Casimir bounds for a Heisenberg magnet in a field on an infinite decorated chain of three sites per cell

Site i has spin sᵢ and spin vector Sᵢ (ħ = 1). H is the sum of h over all shifts of the site numbers by multiples of 3. Enclose the ground-state energy per cell, e₀, for
  (a) h = −S₁·S₃ − S₁·S₅ + 2S₂·S₃ − S₂·S₄ + 2S₂·S₆ + 2S₃·S₆ − 3(S₁ᶻ + S₂ᶻ + S₃ᶻ), with all spins 1/2
  (b) h = S₁·S₃ + S₁·S₅ + 2S₂·S₃ + 2S₂·S₄ + S₂·S₆ + 2S₃·S₆ − 11(S₁ᶻ + S₂ᶻ + S₃ᶻ), with spin 1 on sites 1 and 3; 2 on site 2

Bounds are rounded outwards (lower ones down, upper ones up). Percentages come from the rounded numbers as printed.

(a) Giving each term its own lowest eigenvalue, e₀ ≥ −39/4. Larger blocks can do better, and the addition of angular momenta solves some of them. Translates of a term count as the same term.

If the spins of two groups of sites add up to p ≥ q, the scalar product of their spin vectors is at least −q(p + 1). Two groups of sites whose spins add up to p and q have, at total spin S, a scalar product of at least [S(S+1) − p(p+1) − q(q+1)]/2. When a block's field μ equals one of its allowed values of S, S(S+1)/2 − μS is least there. Allowing single bonds to take shares of the field, write h as the sum of the left sides in
  −S₁·S₃ ≥ −1/4
  −S₁·S₅ ≥ −1/4
  −S₂·S₄ ≥ −1/4
  3(−S₁ᶻ) ≥ −3/2
  2[S₂·S₃ − (S₂ + S₃)ᶻ] ≥ 2[(2 − 2·(3/4))/2 − 1] = −3/2
  S₂·S₆ ≥ −(1/2)·(3/2) = −3/4
  S₂·S₆ − (S₂ + S₆)ᶻ ≥ (2 − 2·(3/4))/2 − 1 = −3/4
  2S₆·S₃ ≥ −2·(1/2)·(3/2) = −3/2
The shared terms add up: −2 − 1 = −3 for S₂ᶻ, S₃ᶻ; 1 + 1 = 2 for S₂·S₆. So e₀ ≥ −27/4 = −6.75.

Allowing stars (a site with some of its neighbours), write h as the sum of the left sides in
  −S₁·S₃ ≥ −1/4
  −S₁·S₅ ≥ −1/4
  −S₂·S₄ ≥ −1/4
  3(−S₁ᶻ) ≥ −3/2
  (9/14)[S₂·S₃ − (S₂ + S₃)ᶻ] ≥ (9/14)[(2 − 2·(3/4))/2 − 1] = −27/56
  (9/14)[S₂·S₆ − (S₂ + S₆)ᶻ] ≥ −27/56
  (3/7)[S₆·S₃ − (S₃ + S₆)ᶻ] ≥ (3/7)[(2 − 2·(3/4))/2 − 1] = −9/28
  (4/7)[S₆·(S₂ + S₅) − (3/2)(S₂ + S₅ + S₆)ᶻ] ≥ (4/7)[(15/4 − 3/4 − 2)/2 − 9/4] = −1
  (11/14)S₆·(S₂ + S₃ + S₅ + S₉) ≥ −(11/14)·(1/2)·3 = −33/28
Here 9/14 + 4/7 + 11/14 = 2 for S₂·S₃, S₂·S₆; −9/14 − 9/14 − (4/7)·3 = −3 for S₂ᶻ; −9/14 − 9/14 − (3/7)·2 − (4/7)·(3/2) = −3 for S₃ᶻ; 3/7 + (11/14)·2 = 2 for S₃·S₆. So e₀ ≥ −40/7 ≥ −5.7143.

Over all pairs of a group with total spin S, Σ Sᵢ·Sⱼ = [S(S+1) − Σ sᵢ(sᵢ+1)]/2. Allowing fully connected groups, write h as the sum of the left sides in
  −S₁·S₃ ≥ −1/4
  −S₁·S₅ ≥ −1/4
  −S₂·S₄ ≥ −1/4
  3(−S₁ᶻ) ≥ −3/2
  (2/3)[S₆·(S₂ + S₅) − (3/2)(S₂ + S₅ + S₆)ᶻ] ≥ (2/3)[(15/4 − 3/4 − 2)/2 − 9/4] = −7/6
  (1/3)S₆·(S₃ + S₉) ≥ −(1/3)·(1/2)·2 = −1/3
  (2/3)[S₂·S₃ + S₂·S₆ + S₃·S₆] ≥ (2/3)(3/4 − 3·(3/4))/2 = −1/2
  (2/3)[S₂·S₃ + S₂·S₆ + S₃·S₆ − (3/2)(S₂ + S₃ + S₆)ᶻ] ≥ (2/3)[(15/4 − 3·(3/4))/2 − 9/4] = −1
Here 2/3 + 2/3 + 2/3 = 2 for S₂·S₆, S₂·S₃; −(2/3)·(3/2) − (2/3)·3 = −3 for S₃ᶻ; −(2/3)·3 − (2/3)·(3/2) = −3 for S₂ᶻ; (1/3)·2 + 2/3 + 2/3 = 2 for S₃·S₆. So e₀ ≥ −21/4 = −5.25. Allowing bipartite blocks (two groups with every bond between them) gains nothing.

For an upper bound, take the state, repeated every six sites, with
  S₉ and S₅ + S₈ + S₁₂ (spin 3/2) coupled to spin 1 up, with scalar product −5/4 and ⟨S₅ᶻ⟩ = ⟨S₈ᶻ⟩ = ⟨S₁₂ᶻ⟩ = 5/12, ⟨S₉ᶻ⟩ = −1/4
  S₁ᶻ = S₄ᶻ = 1/2
In a group of sites at its largest spin p, Sᵢ acts as sᵢ/p times the group's spin, and an inner bond gives sᵢsⱼ. The moments follow from a rule: if spins p and q are coupled to total spin S with Sᶻ = S, the first has the mean z component [S(S+1) + p(p+1) − q(q+1)]/(2S + 2). A bond between separate factors of the state gives ⟨Sᵢᶻ⟩⟨Sⱼᶻ⟩. Two cells give e₀ ≤ [−(1/2)·(−1/4) − (1/2)·(5/12) + 2·(−5/12) − (5/12)·(1/2) + 2·(1/4) + 2·(−5/12) − (1/2)·(5/12) − (1/2)·(5/12) + 2·(5/12)·(5/12) − (5/12)·(1/2) + 2·(−5/12) + 2·(5/12)·(−1/4) − 3·2]/2 = −79/18 ≤ −4.3888.

Hence −5.25 ≤ e₀ ≤ −4.3888, a gap of 20% of the trial energy's depth below the spectrum's mean (at 0). A ring of 12 sites gives −4.589 (uncertified).

(b) Term by term, e₀ ≥ −68.

Allowing single bonds to take shares of the field, write h as the sum of the left sides in
  3(−S₁ᶻ) ≥ −3
  2[S₄·S₂ − 2(S₂ + S₄)ᶻ] ≥ 2[(6 − 2 − 6)/2 − 4] = −10
  S₁·S₃ − 2(S₁ + S₃)ᶻ ≥ (6 − 2·2)/2 − 4 = −3
  S₁·S₅ − 2(S₁ + S₅)ᶻ ≥ (6 − 2 − 6)/2 − 4 = −5
  (1/2)S₂·S₃ ≥ −(1/2)·1·3 = −3/2
  (3/2)[S₂·S₃ − 2(S₂ + S₃)ᶻ] ≥ (3/2)[(6 − 6 − 2)/2 − 4] = −15/2
  S₂·S₆ − 2(S₂ + S₆)ᶻ ≥ (6 − 6 − 2)/2 − 4 = −5
  2[S₆·S₃ − (S₃ + S₆)ᶻ] ≥ 2[(2 − 2·2)/2 − 1] = −4
Here −3 − 2·2 − 1·2 − 1·2 = −11 for S₁ᶻ; −2·2 − 1·2 − (3/2)·2 − 1·2 = −11 for S₂ᶻ; −1·2 − (3/2)·2 − 1·2 − 2·2 = −11 for S₃ᶻ; 1/2 + 3/2 = 2 for S₂·S₃. So e₀ ≥ −39.

Allowing stars, write h as the sum of the left sides in
  (4/19)[S₄·S₂ − 3(S₂ + S₄)ᶻ] ≥ (4/19)[(12 − 2 − 6)/2 − 9] = −28/19
  (5/19)[S₁·S₃ − (S₁ + S₃)ᶻ] ≥ (5/19)[(2 − 2·2)/2 − 1] = −10/19
  (31/19)[S₂·S₃ − 2(S₂ + S₃)ᶻ] ≥ (31/19)[(6 − 6 − 2)/2 − 4] = −155/19
  (32/19)[S₆·S₃ − (S₃ + S₆)ᶻ] ≥ (32/19)[(2 − 2·2)/2 − 1] = −64/19
  S₅·(S₁ + S₇) − 3(S₁ + S₅ + S₇)ᶻ ≥ (12 − 2·6)/2 − 9 = −9
  (15/19)[S₂·(S₄ + S₆) − 3(S₂ + S₄ + S₆)ᶻ] ≥ (15/19)[(12 − 2·6)/2 − 9] = −135/19
  (4/19)[S₆·(S₂ + S₄) − 3(S₂ + S₄ + S₆)ᶻ] ≥ (4/19)[(12 − 2 − 12)/2 − 9] = −40/19
  (7/19)[S₃·(S₁ + S₂) − 3(S₁ + S₂ + S₃)ᶻ] ≥ (7/19)[(12 − 2 − 12)/2 − 9] = −70/19
  (3/19)S₆·(S₃ + S₄ + S₉) ≥ −(3/19)·1·4 = −12/19
Here 4/19 + 1 + 15/19 = 2 for S₂·S₄; −(4/19)·3 − 5/19 − 1·6 − (15/19)·3 − (4/19)·3 − (7/19)·3 = −11 for S₁ᶻ; −(4/19)·3 − (31/19)·2 − 1·3 − (15/19)·3 − (4/19)·3 − (7/19)·3 = −11 for S₂ᶻ; 5/19 + 4/19 + 7/19 + 3/19 = 1 for S₁·S₃; −5/19 − (31/19)·2 − (32/19)·2 − (15/19)·3 − (4/19)·3 − (7/19)·3 = −11 for S₃ᶻ; 31/19 + 7/19 = 2 for S₂·S₃; 32/19 + (3/19)·2 = 2 for S₃·S₆; 15/19 + 4/19 = 1 for S₂·S₆. So e₀ ≥ −685/19 ≥ −36.0527.

Allowing fully connected groups, write h as the sum of the left sides in
  (14/19)[S₄·S₂ − 3(S₂ + S₄)ᶻ] ≥ (14/19)[(12 − 2 − 6)/2 − 9] = −98/19
  (8/19)[S₁·S₃ − (S₁ + S₃)ᶻ] ≥ (8/19)[(2 − 2·2)/2 − 1] = −16/19
  (4/19)[S₂·S₃ − 2(S₂ + S₃)ᶻ] ≥ (4/19)[(6 − 6 − 2)/2 − 4] = −20/19
  (17/19)[S₆·S₃ − (S₃ + S₆)ᶻ] ≥ (17/19)[(2 − 2·2)/2 − 1] = −34/19
  S₅·(S₁ + S₇) − 3(S₁ + S₅ + S₇)ᶻ ≥ −9
  (5/19)[S₂·(S₃ + S₄) − 3(S₂ + S₃ + S₄)ᶻ] ≥ (5/19)[(12 − 2·6)/2 − 9] = −45/19
  (10/19)[S₃·(S₁ + S₂) − 3(S₁ + S₂ + S₃)ᶻ] ≥ (10/19)[(12 − 2 − 12)/2 − 9] = −100/19
  (1/19)S₆·(S₃ + S₄ + S₉) ≥ −(1/19)·1·4 = −4/19
  S₂·S₃ + S₂·S₆ + S₃·S₆ − 3(S₂ + S₃ + S₆)ᶻ ≥ (12 − 6 − 2·2)/2 − 9 = −8
Here 14/19 + 1 + 5/19 = 2 for S₂·S₄; −(14/19)·3 − 8/19 − 1·6 − (5/19)·3 − (10/19)·3 = −11 for S₁ᶻ; −(14/19)·3 − (4/19)·2 − 1·3 − (5/19)·3 − (10/19)·3 − 1·3 = −11 for S₂ᶻ; 8/19 + 10/19 + 1/19 = 1 for S₁·S₃; −8/19 − (4/19)·2 − (17/19)·2 − (5/19)·3 − (10/19)·3 − 1·6 = −11 for S₃ᶻ; 4/19 + 5/19 + 10/19 + 1 = 2 for S₂·S₃; 17/19 + (1/19)·2 + 1 = 2 for S₃·S₆. So e₀ ≥ −640/19 ≥ −33.6843.

Allowing bipartite blocks, write h as the sum of the left sides in
  (19/42)[S₄·S₂ − 3(S₂ + S₄)ᶻ] ≥ (19/42)[(12 − 2 − 6)/2 − 9] = −19/6
  (1/6)[S₁·S₅ − 3(S₁ + S₅)ᶻ] ≥ (1/6)[(12 − 2 − 6)/2 − 9] = −7/6
  (1/7)[S₂·S₃ − 2(S₂ + S₃)ᶻ] ≥ (1/7)[(6 − 6 − 2)/2 − 4] = −5/7
  (1/21)[S₅·(S₁ + S₇) − 3(S₁ + S₅ + S₇)ᶻ] ≥ (1/21)[(12 − 2·6)/2 − 9] = −3/7
  (11/14)[S₅·(S₁ + S₇) − 4(S₁ + S₅ + S₇)ᶻ] ≥ (11/14)[(20 − 2·6)/2 − 16] = −66/7
  (1/7)[S₃·(S₁ + S₂) − 3(S₁ + S₂ + S₃)ᶻ] ≥ (1/7)[(12 − 2 − 12)/2 − 9] = −10/7
  (1/7)S₆·(S₃ + S₄ + S₉) ≥ −(1/7)·1·4 = −4/7
  S₂·S₃ + S₂·S₆ + S₃·S₆ − 3(S₂ + S₃ + S₆)ᶻ ≥ −8
  (5/7)[(S₂ + S₆)·(S₃ + S₄) − 3(S₂ + S₃ + S₄ + S₆)ᶻ] ≥ (5/7)[(12 − 12 − 6)/2 − 9] = −60/7
Here 19/42 + 1/21 + 11/14 + 5/7 = 2 for S₂·S₄; −(19/42)·3 − (1/6)·3 − (1/21)·6 − (11/14)·8 − (1/7)·3 − (5/7)·3 = −11 for S₁ᶻ; −(19/42)·3 − (1/6)·3 − (1/7)·2 − (1/21)·3 − (11/14)·4 − (1/7)·3 − 1·3 − (5/7)·3 = −11 for S₂ᶻ; 1/6 + 1/21 + 11/14 = 1 for S₁·S₅; 1/7 + 1/7 + 1 + 5/7 = 2 for S₂·S₃; −(1/7)·2 − (1/7)·3 − 1·6 − (5/7)·6 = −11 for S₃ᶻ; 1/7 + 1/7 + 5/7 = 1 for S₁·S₃; (1/7)·2 + 1 + 5/7 = 2 for S₃·S₆. So e₀ ≥ −703/21 ≥ −33.4762.

For an upper bound, take the state, repeated every six sites, with
  S₉ and S₆ + S₈ (spin 3) coupled to spin 3 up, with scalar product −1 and ⟨S₆ᶻ⟩ = 11/12, ⟨S₈ᶻ⟩ = 11/6, ⟨S₉ᶻ⟩ = 1/4
  S₁ᶻ = S₄ᶻ = 1, S₅ᶻ = 2
Two cells give e₀ ≤ [1/4 + 2 + 2·(−2/3) + 2·(11/6) + (11/6)·(11/12) + 2·(1/4)·(11/12) + 11/12 + 11/6 + 2·2·(11/12) + 2·2 + 2·(1/4) + 2·(−1/3) − 11·7]/2 = −2161/72 ≤ −30.0138.

Hence −33.4762 ≤ e₀ ≤ −30.0138, a gap of 12% of the trial energy's depth below the spectrum's mean (at 0).